Delsarte–Yudin and Cohn–Woo three-point bounds for 71 particles on the sphere S¹⁴ with the long-range repulsion −r

N = 71 classical particles lie on the unit sphere in ℝ¹⁵, and r is the chord between two. The energy E sums −r over all 2485 pairs, and E₀ is its minimum.

Bounds are rounded outwards (lower ones down, upper ones up). The percentages that pairs and triples leave or close come from the printed bounds.

With t = x·y = 1 − r²/2, a pair has f(t) = −(2 − 2t)^(1/2). The zonal polynomials of S¹⁴ are P₁ = t, P₂ = (15t² − 1)/14, P₃ = (17t³ − 3t)/14, P₄ = (323t⁴ − 102t² + 3)/224, … By the addition theorem, each structure factor S_k = 1 + (2/71) Σ_pairs P_k(t) is a sum of squares. For h = Σ c_k P_k,
E = 2520.5 c₀ − 35.5 h(1) + Σ_pairs (f − h) + 35.5 Σ_(k≥1) c_k S_k,
so E₀ ≥ 2520.5 c₀ − 35.5 h(1) if h ≤ f and c₁, c₂, … ≥ 0.

Where should h touch f? The uniform moments are ⟨t^j⟩ = 0, 1/15, 0, 1/85, … If S₁ to S_m vanished, a particle's 70 partners would have Σ t^j = 71⟨t^j⟩ − 1 = −1, 56/15, −1, −14/85, … up to j = m. Rule m, the Gauss or Radau quadrature for these sums, puts w partners at each root t of a polynomial. As f's derivatives are nonnegative, its Hermite interpolant there is an h ≤ f. Each has c_k ≥ 0, and proves E₀ ≥ 35.5 Σ w f. The last column is the rule's own 1 + Σ w P_(m+1)(t), which no real configuration can make negative. All entries are calculated from the unrounded t and w.
m | polynomial | t (w) | f(t) | lower bound | S_(m+1)
1 | 70t + 1 | −0.014 (70) | −1.424 | −3539.4 | −4.0
2 | (t + 1)(1035t − 41) | −1 (3.63), 0.040 (66.37) | −2.000, −1.386 | −3523.13 | −3.2
3 | 825t² + 210t − 41 | −0.384 (19.59), 0.129 (50.41) | −1.664, −1.320 | −3518.4409 | 0.87
At m = 4 the rule needs w = −1.9 at t = −1. Rule 3 has S₅ = 1.5, S₆ = 1.0, S₇ = 0.81, S₈ = 1.0, S₉ = 1.1, and nothing negative up to k = 16, so by duality those degrees add nothing.

For an explicit h of degree 3, round the nodes to −0.4, −0.4, 0.15, 0.15 (doubled where h is tangent). Calculated unrounded and shown to 7 decimals, f's divided differences are
order 0: −1.6733201, −1.6733201, −1.3038405, −1.3038405
order 1: 0.5976143, 0.671781, 0.766965
order 2: 0.1348486, 0.1730617
order 3: 0.0694784
h = −1.6733201 + 0.5976143(t + 0.4) + 0.1348486(t + 0.4)² + 0.0694784(t + 0.4)²(t − 0.15)
= −1.414366 + 0.7082723t + 0.1800096t² + 0.0694784t³
= −1.4023654 + 0.7205332 P₁ + 0.1680089 P₂ + 0.0572175 P₃.
Here f − h = (t + 0.4)²(t − 0.15)² f⁽⁴⁾(ξ)/24 ≥ 0, h(1) = −0.4566058 and E₀ ≥ −3518.453.

Could real particles follow rule 3? Call its shells A, B. The polynomials ℓ_a = Σ ℓ_ak P_k that are 1 on shell a and 0 on the others are 0.2521 − 1.9478 P₁, 0.7479 + 1.9478 P₁. Sums of their products would be uniform averages, so a pair in shell c, at t, would carry 71 Σ ℓ_ak ℓ_bk P_k(t)/n_k − ℓ_a(1)δ_bc − ℓ_b(1)δ_ac triangles with the other sides a and b, where n_k = 1, 15 counts harmonics. The table uses the unrounded t and ℓ.
ab on c | Gram determinant | count
AA on A | 0.444 | 1.008
AB on A | 0.727 | 17.586
BB on A | 0.806 | 32.819
AA on B | 0.727 | 6.837
AB on B | 0.806 | 12.758
BB on B | 0.954 | 36.647
The counts aren't all integers. About one particle, each of its B partners would see others at azimuthal cosines −0.408 (×12.758), 0.115 (×36.647), so (from the unrounded values) their structure factors on S¹³ would start 0, 0, 0.24, 1.01, 1.41, 0.97.

For three distinct particles x, y, z let u = x·y, v = x·z, p = y·z − uv and q = (1 − u²)(1 − v²). The zonal polynomials of the azimuths about x become Q₀ = 1, Q₁ = p, Q₂ = (14p² − q)/13, Q₃ = (16p³ − 3pq)/13, Q₄ = (96p⁴ − 32p²q + q²)/65, Q₅ = (24p⁵ − 12p³q + pq²)/13, … Averaged over triples, M_k[i, j] = 69⟨u^i v^j Q_k⟩ + ⟨u^(i+j) (1 − u²)^k⟩ is positive semidefinite, by the same addition theorem, and the Gram determinant requires q ≥ p². A semidefinite program adds this up to total degree D, and interval arithmetic verifies its bound.
D | moments | nearest shells t (w) with w > 0.06, uncertified | lower bound | seconds
6 | 22 | −0.38 (19.6), 0.13 (50.4) | no gain | 0.1
8 | 40 | −0.38 (19.6), 0.13 (50.4) | no gain | 0.4
10 | 66 | −0.38 (19.6), 0.13 (50.4) | no gain | 0.7
12 | 101 | −0.38 (19.6), 0.13 (50.4) | no gain | 1.7

The best of 393 numerical descents has, numerically, 4 kinds of site (42 + 14 + 14 + 1), with t from −0.452 to 0.317. Its verified energy gives −3518.4409 ≤ E₀ ≤ −3518.3559. Random positions average −3483.13, so the correlation energy (the amount that the upper bound saves) is 35.23. Pairs alone leave 0.24% of the correlation energy. Triples close 0% of that at D = 6, 0% at D = 8, 0% at D = 10 and 0% at D = 12, leaving 0.24%.